Quantum Max Cut on a graph with 7 vertices and 10 edges

On 7 qubits, hᵢⱼ = (1 − SWAPᵢⱼ)/2 projects on a singlet. Bound the top eigenvalue λ of Σ hᵢⱼ over the 10 edges 1–2, 2–3, 2–5, 3–4, 3–7, 4–5, 4–6, 5–6, 5–7, 6–7.

Bounds are rounded outwards (lower ones down, upper ones up). Percentages come from the printed bounds, and the share of λ that the matching achieves is rounded down.

Any state's score bounds λ from below. A maximum cut, {1,3,5,6} | {2,4,7}, misses 5–6, and scores 9/2 as a product state. Singlets on the matching 2–5, 3–7, 4–6 leave 1/4 on the other edges, and score 3 + 7/4 = 4.75.

From above, a star of d edges has Σh ≤ (d+1)/2, so the positive parts of 2⟨h⟩ − 1 form a fractional matching. Its dual, yᵢ + yⱼ ≥ 1 with y = 1 on {2} and 1/2 on {3…7} (0 elsewhere), gives λ ≤ (10 + 3.5)/2 = 6.75.

Squares of Hermitian operators are nonnegative, and expand by h² = h and {hᵢⱼ, hᵢₖ} = (hᵢⱼ + hᵢₖ − hⱼₖ)/2. Images are under (4 7).
  (9 − 5(h₁₂ + h₂₅) − 3h₂₃)² = 81 − 45(h₁₂ + h₂₅) − 30h₂₃ − 7.5(h₁₃ + h₃₅) − 12.5h₁₅, weight 2
  (2 − (h₂₃ + h₃₄ + h₃₇))² = 4 − 2(h₂₃ + h₃₄ + h₃₇) − 0.5(h₂₄ + h₂₇ + h₄₇), weight 15
  (2 − (h₃₄ + h₄₅ + h₄₆))² = 4 − 2(h₃₄ + h₄₅ + h₄₆) − 0.5(h₃₅ + h₃₆ + h₅₆), weight 30, 2 images
  (3 − 2(h₄₅ + h₄₆ + h₅₆))² = 9 − 6(h₄₅ + h₄₆ + h₅₆), weight 5, 2 images
The weighted sum is ≥ 0, with constant 2×81 + 15×4 + 2×30×4 + 2×5×9 = 552. Dropping non-edges, each coefficient of −h should reach 90:
  1–2: 2×45 = 90
  2–3: 2×30 + 15×2 = 90
  2–5: 2×45 = 90
  3–4, 3–7: 15×2 + 30×2 = 90
  4–5, 5–7: 30×2 + 5×6 = 90
  4–6, 6–7: 30×2 + 5×6 = 90
  5–6: 2×30×0.5 + 2×5×6 = 90
So λ ≤ 552/90 < 6.1334.

Diagonalization certifies 5.91330 ≤ λ ≤ 5.91331. Measured from the lower end, the stars are 14% off and these squares 3.7%. At level k of a hierarchy, a semidefinite program finds the best sum of squares of degree-k polynomials in Paulis or swaps:
  Pauli level 1 (16 moments): λ ≤ 8.5001, 44% off
  swap level 1 (81 moments): λ ≤ 5.9448, 0.53% off
  Pauli level 2 (81 moments): λ ≤ 5.9161, 0.047% off
  swap level 2 (141 moments, 0.8 s): λ ≤ 5.91331, <0.001% off

Uncertified ⟨h⟩ at swap level 1 (in brackets, the top eigenstate), for one edge of each symmetry class: 0.70 (0.69) on 1–2, 0.60 (0.61) on 2–3, 0.66 (0.66) on 2–5, 0.67 (0.64) on 3–4, 0.62 (0.60) on 4–5, 0.68 (0.72) on 4–6, 0.05 (0.03) on 5–6. The relaxation puts 4.019 on the 10 pairs within {3…7}, where a total spin ≥ 1/2 allows (5 − 1)(5 + 3)/8 = 4. That constraint alone gives 5.9410, closing 12% of the gap.

Total spin 7/2 scores 0. For each lower total spin S, the top eigenvalue, and its bound from swap level 1 with ⟨hS²⟩ = S(S+1)⟨h⟩ imposed:
  S = 5/2, irrep [6,1], dimension 7 − 1 = 6: 2.905; bound 2.906
  S = 3/2, irrep [5,2], dimension 21 − 7 = 14: 4.831; bound 4.878
  S = 1/2, irrep [4,3], dimension 35 − 21 = 14: 5.913; bound 5.939
Only S = 1/2 has a bound reaching λ.

By the printed squares alone, the matching achieves 4.75/6.1334 ≥ 77.4% of λ.